H₄³⁺ as an irregular planar cluster, lowest π state: a lower bound from the local energy of a combination of Slater functions

An electron moves around these fixed nuclei, with positions (x, y, z) in bohr:
  1: charge 1 at (−5.5, 0.8, 0)
  2: charge 1 at (0.2, −3.9, 0)
  3: charge 1 at (0.1, 2.2, 0)
  4: charge 1 at (5.3, 0.9, 0)
E is the lowest level that is odd in z. In atomic units, without the constant repulsion between the nuclei, H = −∇²/2 + V, where V is the sum over the nuclei of −(charge)/(distance from the nucleus). The lowest such state is χ = z times a positive function, as it has no nodes beyond those that its symmetry forces. Since ∇²χ = 0, ∇²(χf) = χΔf, where Δf = ∇²f + 2∇χ·∇f/χ.
A variational calculation with many Gaussians gives E ≈ −0.6166 (computed). The task is to prove a lower bound without a basis set.

Terms that are alike share a coefficient, and are written as sums:
  Σ is over all the nuclei
  Σ_A is over nucleus 1
  Σ_C is over nucleus 3
  Σ_K is over the pair (3, 4), 5.4 apart
  Σ_L is over the pair (1, 3), 5.8 apart
  Σ_M is over the pair (2, 3), 6.1 apart
  Σ_N is over the pair (2, 4), 7.0 apart
  Σ_O is over the pair (1, 2), 7.4 apart
  Σ_U is over the triple (1, 2, 3)
Inside a sum, a, b and d are the electron's distances from the first, second and third nucleus. So |∇a| = 1 and Δa = 4/a, and c = ∇a·∇b is the cosine of the angle between the directions to the two nuclei. Also r² = x² + y² + z².

For a positive function P, which may have cusps but no kink across a surface, the local energy of φ = χP is
  W = Hφ/φ = V − ΔP/(2P).
For any state ψ of this symmetry, integration by parts gives ⟨ψ|H − W|ψ⟩ = ∫|∇ψ − ψ∇φ/φ|²/2 ≥ 0, so E ≥ inf W (Barta's inequality). If P is a linear combination of fixed functions, W ≥ a given bound is one linear constraint on the coefficients for each point, so the best bound comes from linear programs, and needs no integrals. Only a few constraints are active. Adding a multiple of f to P changes W at the rate ((V − W)f − Δf/2)/P. The sum of these rates, weighted by the active constraints' Lagrange multipliers, is the rate at which the best bound starts to change, so it gives the coefficient's sign. The exception is an f that outgrows P far away, as a negative coefficient would then make P negative. Limits are for ε → 0⁺. Where W diverges, the constraint is that its leading coefficient is not negative, and the rates are those of that coefficient. The rates use the printed coefficients. Multipliers and optimized values are only computed. The multipliers add up to 1, apart from those where W diverges, and negligible ones are left out. “Proved” means that P > 0 and W ≥ the bound were verified for all configurations by interval arithmetic on boxes, with 1/r as a coordinate far away, and with each pole bounded through its coefficient. Proved bounds are rounded down, and the gaps and their percentages come from the bounds and E as printed.

Far away, W tends to −k²/2 if P falls off as exp(−kr), so the bound can only approach E if k ≤ √(−2E) ≈ 1.11. Start with equal orbitals on all the nuclei, P = Σ(exp(−0.95a)). At a nucleus, W has a pole with coefficient 1.9/P minus the charge. For one nucleus of each kind:
  nucleus 1: P ≈ 1.005, coefficient 0.891
  nucleus 2: P ≈ 1.005, coefficient 0.891
  nucleus 3: P ≈ 1.013, coefficient 0.876
  nucleus 4: P ≈ 1.007, coefficient 0.887
No pole is negative, and E ≥ −0.89 is proved, which leaves a gap of 0.27 to the computed E. W is lowest at (1.8, −0.7, 0), 3.4 from nucleus 3, which is constraint (1).

Each new term comes from a scan of simple ones, with exponents and constants sized from the variational calculation. Every candidate in turn is added, with all the coefficients roughly optimized, and is set aside if that fails or makes them very large. One of the rest is picked by how close its bound comes to the computed E, with a penalty for a long formula. The other candidates shown are sampled afterwards, favouring those that gain, but leaving out any that beat it or nearly tie. Pairs of the candidates shown are tried too, though some may be skipped. A pair is kept only if it looks clearly better than those tried that include the term picked and have no tiny coefficient. These tries are reported only when they are adopted.

Round 1. About 180 candidates are tried for a term βf, including these:
  f = Σ_O((a − b)² exp(−0.475a − 0.475b)), Δf = Σ_O((8(a − b)/a − 1.9(a − b)²/a − 8(a − b)/b − 1.9(a − b)²/b + 4(1 − c) + 0.45125(1 + c)(a − b)²) exp(−0.475a − 0.475b)).
  f = Σ_O(exp(−0.475a − 0.475b)), Δf = Σ_O((−1.9/a − 1.9/b + 0.45125(1 + c)) exp(−0.475a − 0.475b)).
  f = exp(−1.5√(30 + r²)), Δf = (2.25r²/(30 + r²) + 1.5r²/((30 + r²)√(30 + r²)) − 7.5/√(30 + r²)) exp(−1.5√(30 + r²)).
  f = Σ_K((b² − a²) exp(−1.5b)), Δf = Σ_K((6a²/b − 12b − 2.25a² + 6ac + 2.25b²) exp(−1.5b)).
  f = Σ_L(exp(−0.76a − 0.19b)), Δf = Σ_L((−3.04/a − 0.76/b + 0.0361(17 + 8c)) exp(−0.76a − 0.19b)).
  f = Σ_M(ab exp(−0.75a − 0.75b)), Δf = Σ_M((4a/b + 4b/a − 1.5a(3 + c) − 1.5b(3 + c) + 2c + 1.125ab(1 + c)) exp(−0.75a − 0.75b)).
  f = Σ_M(exp(−0.19a − 0.76b)), Δf = Σ_M((−0.76/a − 3.04/b + 0.0361(17 + 8c)) exp(−0.19a − 0.76b)).
With all the coefficients optimized again:
  f | rate at (1) | best β | bound
  Σ_O((a − b)² exp(−0.475a − 0.475b)) | 0.062 | no gain (meaning under about 1% of what is left to gain)
  Σ_O(exp(−0.475a − 0.475b)) | 0.0014 | no gain
  exp(−1.5√(30 + r²)) | 0.00069 | 1100 | −0.774
  Σ_K((b² − a²) exp(−1.5b)) | 0.34 | 0.016 | −0.884
  Σ_L(exp(−0.76a − 0.19b)) | −0.0030 | no gain
  Σ_M(ab exp(−0.75a − 0.75b)) | 0.29 | 3.3 | −0.779
  Σ_M(exp(−0.19a − 0.76b)) | 0.097 | 7.6 | −0.797
Keep exp(−1.5√(30 + r²)), so that P = Σ(exp(−0.95a)) + β exp(−1.5√(30 + r²)).
With β = 1000, E ≥ −0.775 is proved, which leaves a gap of 0.16.
At the optimum, the active constraint is:
  (1) (2.8, 1.8, 0), 2.7 from nuclei 3 and 4: multiplier 1

Round 2. About 180 candidates are tried for a term γf, including these:
  f = Σ_O((b² − a²) exp(−1.5b)), Δf = Σ_O((6a²/b − 12b − 2.25a² + 6ac + 2.25b²) exp(−1.5b)).
  f = Σ_C(a exp(−0.95a)), Δf = Σ_C((4/a − 5.7 + 0.9025a) exp(−0.95a)). It outgrows P far away, so γ ≥ 0.
  f = Σ_U((a + b + d) exp(−0.32a − 0.32b − 0.32d)).
  f = x² exp(−1.5√(10 + r²)), Δf = (2 + 2.25r²x²/(10 + r²) + 1.5r²x²/((10 + r²)√(10 + r²)) − 13.5x²/√(10 + r²)) exp(−1.5√(10 + r²)).
With all the coefficients optimized again:
  f | rate at (1) | best γ | bound
  Σ_O((b² − a²) exp(−1.5b)) | 0.012 | no gain
  Σ_C(a exp(−0.95a)) | 0.070 | 0.24 | −0.767
  Σ_U((a + b + d) exp(−0.32a − 0.32b − 0.32d)) | −0.037 | no gain
  x² exp(−1.5√(10 + r²)) | 0.015 | 2.1 | −0.741
Keep x² exp(−1.5√(10 + r²)), so that P = Σ(exp(−0.95a)) + β exp(−1.5√(30 + r²)) + γx² exp(−1.5√(10 + r²)).
With γ = 2 and β = 400, E ≥ −0.744 is proved, which leaves a gap of 0.13.
At the optimum, the active constraints are:
  (1) (0.07, −0.67, 5.78), 6.5 from nucleus 3: multiplier 0.61
  (2) (2.9, 2.2, 0), 2.7 from nucleus 4: multiplier 0.39

Round 3. So far k = 0.95. Try other values in P = Σ(exp(−ka)) + β exp(−1.5√(30 + r²)) + γx² exp(−1.5√(10 + r²)), optimizing the coefficients for each:
  k = 0.79: −0.710
  k = 0.88: −0.719
  k = 0.95: −0.741
  k = 0.96: −0.745
  k = 1: −0.761
  k = 1.1: −0.817
Keep k = 0.79, so that P = Σ(exp(−0.79a)) + β exp(−1.5√(30 + r²)) + γx² exp(−1.5√(10 + r²)).
With γ = 8 and β = 1100, E ≥ −0.711 is proved, which leaves a gap of 0.094.
At the optimum, the active constraints are:
  (1) (3, 2.5, 0), 2.8 from nucleus 4: multiplier 0.78
  (2) (0.03, 0.66, 0), 1.5 from nucleus 3: multiplier 0.22

Round 4. About 180 candidates are tried for a term δf, including these:
  f = Σ_K(ab exp(−1.5a − 1.5b)), Δf = Σ_K((4a/b + 4b/a − 9a − 9b + 2c + 4.5ab − 3ac − 3bc + 4.5abc) exp(−1.5a − 1.5b)).
  f = Σ_K(exp(−0.395a − 0.395b)), Δf = Σ_K((−1.58/a − 1.58/b + 0.31205(1 + c)) exp(−0.395a − 0.395b)).
  f = Σ_A(a² exp(−1.5a)), Δf = Σ_A((10 − 12a + 2.25a²) exp(−1.5a)).
  f = z² exp(−1.5√(10 + r²)), Δf = (6 + 2.25r²z²/(10 + r²) + 1.5r²z²/((10 + r²)√(10 + r²)) − 13.5z²/√(10 + r²)) exp(−1.5√(10 + r²)).
  f = Σ_N(b² exp(−0.79a)), Δf = Σ_N((10 − 3.16b²/a + 0.6241b² − 3.16bc) exp(−0.79a)). It outgrows P far away, so δ ≥ 0.
With all the coefficients optimized again:
  f | rates at (1), (2) | weighted sum | best δ | bound
  Σ_K(ab exp(−1.5a − 1.5b)) | 0.0060, −0.000010 | 0.0047 | 5.1 | −0.693
  Σ_K(exp(−0.395a − 0.395b)) | 0.093, −0.0039 | 0.072 | 0.24 | −0.694
  Σ_A(a² exp(−1.5a)) | −0.00042, −0.0088 | −0.0023 | no gain
  z² exp(−1.5√(10 + r²)) | −0.0054, −0.037 | −0.012 | −0.54 | −0.704
  Σ_N(b² exp(−0.79a)) | −0.091, −0.81 | −0.25 | no gain
Keep Σ_K(ab exp(−1.5a − 1.5b)), so that P = Σ(exp(−0.79a)) + β exp(−1.5√(30 + r²)) + γx² exp(−1.5√(10 + r²)) + δ Σ_K(ab exp(−1.5a − 1.5b)).
With δ = 5, γ = 7 and β = 1200, E ≥ −0.695 is proved, which leaves a gap of 0.078.

So far, P = Σ(exp(−0.79a)) + 1200 exp(−1.5√(30 + r²)) + 7x² exp(−1.5√(10 + r²)) + 5 Σ_K(ab exp(−1.5a − 1.5b))
gives E ≥ −0.695. The gap is 13% of the binding energy, −E.

The search went further. Those steps are left out, as each gained little or was not proved, but they did lead to a better bound. The best one proved is E ≥ −0.69, which leaves a gap of 0.073, and comes from
  P = Σ(exp(−0.79a)) + 1200 exp(−1.5√(30 + r²)) + 6x² exp(−1.5√(10 + r²)) + 10 Σ_K(ab exp(−1.5a − 1.5b)) + 0.2 Σ_L(exp(−0.79a − 0.395b)).